Al¹¹⁺ in a plasma of screening length 50/13

In atomic units and in the continuum, two electrons around a fixed nucleus have H = Σ (pᵢ²/2 − 13y(rᵢ)) + Σ y(rᵢⱼ), with y = e^(−0.26r)/r and one pair. Bound the lowest energy E.

Final and intermediate bounds are rounded outwards (lower ones down, upper ones up). Gaps come from the printed bounds.

1. Hulthén's potential. The s levels of Hulthén's −13δ/(e^(δr) − 1) are −(13/k − kδ/2)₊²/2, for k = 1, 2, …. The same formula with k > ℓ bounds the others, as lowering the centrifugal 1/r² to δ²/(4 sinh²(δr/2)) keeps it solvable. With δ = 0.26 that potential lies below −13y, so without repulsion E ≥ −2·12.87²/2 ≥ −165.64.
δ = 0.52 fits better: with x = 0.26r, y exceeds δ/(e^(δr) − 1) by 0.26e^(−x)(1/x − 1/sinh x) ≤ 0.26x·e^(−x)/6 < 0.26/16. That costs at most 0.212 a particle, and E ≥ −2·(12.74²/2 + 0.212) ≥ −162.74.

2. Bazley's projection. That potential's ground state is (e^(−12.74r) − e^(−13.26r))/r, at −81.1538, and everything else lies at least 63.2736 higher. In it
⟨e^(0.26r)⟩ = (1/25.22 − 2/25.74 + 1/26.26)/(1/25.48 − 2/26 + 1/26.52) ≤ 1.031,
⟨r·e^(0.26r)⟩ = (1/25.22² − 2/25.74² + 1/26.26²)/(1/25.48 − 2/26 + 1/26.52) ≤ 0.1202.
As 1/y(r₁₂) ≤ (r₁ + r₂)e^(0.26(r₁ + r₂)), Cauchy–Schwarz makes y(r₁₂) at least 1/(2·1.031·0.1202) ≥ 4.034 times the projector on two such orbitals. With n particles in the orbital, the extra energy is at least 4.034 (n = 2), 63.2736 (n = 1) or 2·63.2736 (n = 0). So E ≥ −162.74 + 4.034 ≥ −158.71.

3. Trial states. In e^(−13r), ⟨y(r)⟩ = 4·13³/26.26² ≥ 12.7438. The distance u = r₁₂ has the density (2197u²/2 + 28561u³ + 742586u⁴/3)e^(−26u), so ⟨y(r₁₂)⟩ = 13³/(2·26.26²) + 2·13⁴/26.26³ + 4·13⁵/26.26⁴ ≤ 7.8706. Hence E ≤ 2·(13²/2 − 13·12.7438) + 7.8706 ≤ −154.46.
In e^(−12.7r), ⟨y(r)⟩ = 4·12.7³/25.66² ≥ 12.4439 and ⟨y(r₁₂)⟩ = 12.7³/(2·25.66²) + 2·12.7⁴/25.66³ + 4·12.7⁵/25.66⁴ ≤ 7.6833. Hence E ≤ 2·(12.7²/2 − 13·12.4439) + 7.6833 ≤ −154.56.

Result: −158.71 ≤ E ≤ −154.56. Relative to the trial state's total binding, 154.56, the gaps are 7.2% (δ = 0.26), 5.3% (δ = 0.52) and 2.7% (Bazley). With one particle fewer the energy is at least −(81.1538 + 0.212) ≥ −81.37, so the last one is bound by at least 73.19.

Second case. Two electrons around a fixed nucleus have H = Σ (pᵢ²/2 − 13y(rᵢ)) + Σ y(rᵢⱼ), with y = e^(−0.65r)/r and one pair.

1. Hulthén's potential. With δ = 0.65 that potential lies below −13y, so without repulsion E ≥ −2·12.675²/2 ≥ −160.66.
δ = 1.3 fits better: with x = 0.65r, y exceeds δ/(e^(δr) − 1) by 0.65e^(−x)(1/x − 1/sinh x) ≤ 0.65x·e^(−x)/6 < 0.65/16. That costs at most 0.529 a particle, and E ≥ −2·(12.35²/2 + 0.529) ≥ −153.59.

2. Bazley's projection. That potential's ground state is (e^(−12.35r) − e^(−13.65r))/r, at −76.26125, and everything else lies at least 62.74125 higher. In it
⟨e^(0.65r)⟩ = (1/24.05 − 2/25.35 + 1/26.65)/(1/24.7 − 2/26 + 1/27.3) ≤ 1.080,
⟨r·e^(0.65r)⟩ = (1/24.05² − 2/25.35² + 1/26.65²)/(1/24.7 − 2/26 + 1/27.3) ≤ 0.1280.
As 1/y(r₁₂) ≤ (r₁ + r₂)e^(0.65(r₁ + r₂)), Cauchy–Schwarz makes y(r₁₂) at least 1/(2·1.080·0.1280) ≥ 3.616 times the projector on two such orbitals. With n particles in the orbital, the extra energy is at least 3.616 (n = 2), 62.74125 (n = 1) or 2·62.74125 (n = 0). So E ≥ −153.59 + 3.616 ≥ −149.98.

3. Trial states. In e^(−13r), ⟨y(r)⟩ = 4·13³/26.65² ≥ 12.3735. The distance u = r₁₂ has the density (2197u²/2 + 28561u³ + 742586u⁴/3)e^(−26u), so ⟨y(r₁₂)⟩ = 13³/(2·26.65²) + 2·13⁴/26.65³ + 4·13⁵/26.65⁴ ≤ 7.5090. Hence E ≤ 2·(13²/2 − 13·12.3735) + 7.5090 ≤ −145.20.
In e^(−12.7r), ⟨y(r)⟩ = 4·12.7³/26.05² ≥ 12.0741 and ⟨y(r₁₂)⟩ = 12.7³/(2·26.05²) + 2·12.7⁴/26.05³ + 4·12.7⁵/26.05⁴ ≤ 7.3223. Hence E ≤ 2·(12.7²/2 − 13·12.0741) + 7.3223 ≤ −145.31.

Result: −149.98 ≤ E ≤ −145.31. Relative to the trial state's total binding, 145.31, the gaps are 10.6% (δ = 0.65), 5.7% (δ = 1.3) and 3.2% (Bazley). With one particle fewer the energy is at least −(76.26125 + 0.529) ≥ −76.80, so the last one is bound by at least 68.51.

Third case. Two electrons around a fixed nucleus have H = Σ (pᵢ²/2 − 13y(rᵢ)) + Σ y(rᵢⱼ), with y = e^(−1.3r)/r and one pair.

1. Hulthén's potential. With δ = 1.3 that potential lies below −13y, so without repulsion E ≥ −2·12.35²/2 ≥ −152.53.
δ = 2.6 fits better: with x = 1.3r, y exceeds δ/(e^(δr) − 1) by 1.3e^(−x)(1/x − 1/sinh x) ≤ 1.3x·e^(−x)/6 < 1.3/16. That costs at most 1.057 a particle, and E ≥ −2·(11.7²/2 + 1.057) ≥ −139.01.

2. Bazley's projection. That potential's ground state is (e^(−11.7r) − e^(−14.3r))/r, at −68.445, and everything else lies at least 60.84 higher. In it
⟨e^(1.3r)⟩ = (1/22.1 − 2/24.7 + 1/27.3)/(1/23.4 − 2/26 + 1/28.6) ≤ 1.168,
⟨r·e^(1.3r)⟩ = (1/22.1² − 2/24.7² + 1/27.3²)/(1/23.4 − 2/26 + 1/28.6) ≤ 0.1429.
As 1/y(r₁₂) ≤ (r₁ + r₂)e^(1.3(r₁ + r₂)), Cauchy–Schwarz makes y(r₁₂) at least 1/(2·1.168·0.1429) ≥ 2.995 times the projector on two such orbitals. With n particles in the orbital, the extra energy is at least 2.995 (n = 2), 60.84 (n = 1) or 2·60.84 (n = 0). So E ≥ −139.01 + 2.995 ≥ −136.02.

3. Trial states. In e^(−13r), ⟨y(r)⟩ = 4·13³/27.3² ≥ 11.7913. The distance u = r₁₂ has the density (2197u²/2 + 28561u³ + 742586u⁴/3)e^(−26u), so ⟨y(r₁₂)⟩ = 13³/(2·27.3²) + 2·13⁴/27.3³ + 4·13⁵/27.3⁴ ≤ 6.9552. Hence E ≤ 2·(13²/2 − 13·11.7913) + 6.9552 ≤ −130.61.
In e^(−12.6r), ⟨y(r)⟩ = 4·12.6³/26.5² ≥ 11.3940 and ⟨y(r₁₂)⟩ = 12.6³/(2·26.5²) + 2·12.6⁴/26.5³ + 4·12.6⁵/26.5⁴ ≤ 6.7090. Hence E ≤ 2·(12.6²/2 − 13·11.3940) + 6.7090 ≤ −130.77.

Result: −136.02 ≤ E ≤ −130.77. Relative to the trial state's total binding, 130.77, the gaps are 16.6% (δ = 1.3), 6.3% (δ = 2.6) and 4.0% (Bazley). With one particle fewer the energy is at least −(68.445 + 1.057) ≥ −69.51, so the last one is bound by at least 61.26.